Critical couplings of the well r/sinh(r), from Birman–Schwinger traces

In the continuum in three dimensions, H = −∇² − g v(r) (ħ = 1, mass ½), with v(r) = r/sinh(r). Bound states with ℓ = 0 appear at couplings g₁ < g₂ < …. Bound the first two from the sums Tₙ = Σⱼ gⱼ⁻ⁿ, then repeat for ℓ = 1 and for ℓ = 2.

Bounds are rounded outwards (lower ones down, upper ones up). Percentages come from the printed numbers.

At zero energy the radial function is f, with f″ + 2f′/r = −g v f and f(0) = 1. It decays when the Jost function D(g) = f(∞) vanishes. Expanding f = Σ(−g)ⁿfₙ gives f₀ = 1 and fₙ₊₁(r) = ∫₀^r s v(s) [1 − s/r] fₙ(s) ds, and these nested integrals were enclosed with piecewise Taylor polynomials in 0.8 s. With D = Σ(−g)ⁿdₙ:

d₁ = ∫ r v dr ≈ 4.207199
d₂ ≈ 4.059400, d₃ ≈ 1.704187, d₄ ≈ 0.3989493, d₅ ≈ 0.05950541

Decimals are shown rounded, and later steps use unrounded values. D is the determinant Π(1 − g/gⱼ) of a positive kernel, so T₁ = d₁, T₂ = d₁T₁ − 2d₂, and so on by Newton's identities:

T₂ ≈ 17.700525 − 8.118800 ≈ 9.581725
T₃ ≈ 40.312225 − 17.078704 + 5.112560 ≈ 28.34608
T₄ ≈ 119.2576 − 38.89605 + 7.169853 − 1.595797 ≈ 85.93561
T₅ ≈ 261.4283

Positivity means Tₙ^(−1/n) < g₁ < Tₙ₋₁/Tₙ. By Bonferroni's inequalities, the first zero of D cut off at order n is a lower bound for odd n and an upper one for even n. A validated node count gives 0.32850379 < g₁ < 0.32850380, and brackets give each printed bound's relative error, from the middle of that interval.

n | Tₙ^(−1/n) | Tₙ₋₁/Tₙ | zero at order n
1 | 0.237 (28%) | none | 0.237 (28%)
2 | 0.3230 (1.7%) | 0.440 (34%) | 0.370 (13%)
3 | 0.32797 (0.16%) | 0.3381 (2.9%) | 0.3263 (0.67%)
4 | 0.328440 (0.019%) | 0.3299 (0.43%) | 0.32862 (0.035%)
5 | 0.3284955 (0.0025%) | 0.32872 (0.066%) | 0.3285000 (0.0012%)

Four traces also define a 2×2 Ritz problem, (T₁ − gT₂)(T₃ − gT₄) = (T₂ − gT₃)², or g² − 4.517280g + 1.378537 = 0. Its roots G₁ ≈ 0.329154 and G₂ ≈ 4.1881 give g₁ ≤ 0.32916, 2.1 times closer than T₃/T₄, and g₂ ≤ 4.19. Taking G₂⁻⁴ ≈ 0.00325 out of T₄ raises that trace's bound from 0.3284405 to g₁ ≥ 0.3284436, which removes 4.9% of its error. Taking G₁⁻² ≈ 9.2300 out of T₂ gives g₂ ≥ 1.68, which is 15% below the node count's g₂ ≈ 1.9849.

For ℓ = 1, the kernel is [1 − (s/r)³]/3:
d₁ = ∫ r v dr/3 ≈ 1.402400
d₂ ≈ 0.7267184, d₃ ≈ 0.1981610, d₄ ≈ 0.03339637
T₂ ≈ 1.9667250 − 1.4534367 ≈ 0.5132883
T₃ ≈ 0.71983530 − 1.01914963 + 0.59448306 ≈ 0.2951687
T₄ ≈ 0.4139445 − 0.3730160 + 0.2779010 − 0.1335855 ≈ 0.1852440
Then g² − 13.60465g + 18.90683 = 0, so 1.5243 ≤ g₁ ≤ 1.572 and, from T₂, 3.04 ≤ g₂ ≤ 12.04.

For ℓ = 2, the kernel is [1 − (s/r)⁵]/5:
d₁ = ∫ r v dr/5 ≈ 0.8414398
d₂ ≈ 0.2947679, d₃ ≈ 0.05872291, d₄ ≈ 0.007629939
T₂ ≈ 0.7080210 − 0.5895358 ≈ 0.1184852
T₃ ≈ 0.09969818 − 0.24802944 + 0.17616873 ≈ 0.02783747
T₄ ≈ 0.0234235570 − 0.0349256376 + 0.0494117951 − 0.0305197558 ≈ 0.007389959
Then g² − 29.00269g + 93.21787 = 0, so 3.410 ≤ g₁ ≤ 3.69 and, from T₃, 5.04 ≤ g₂ ≤ 25.4.

In these two cases node counts give g₁ ≈ 1.5323 and 3.4711, and g₂ ≈ 4.0932 and 6.9307, so g₂/g₁ goes from 6.04 to 2.67 and 2.00. Bargmann's 1/T₁ now falls short of g₁ by 53% and 66%, and T₂^(−1/2) by 8.9% and 16%. These intervals don't order the second ℓ = 0 level and the first ℓ = 2 level, which the node count puts at g ≈ 1.9849 and 3.4711.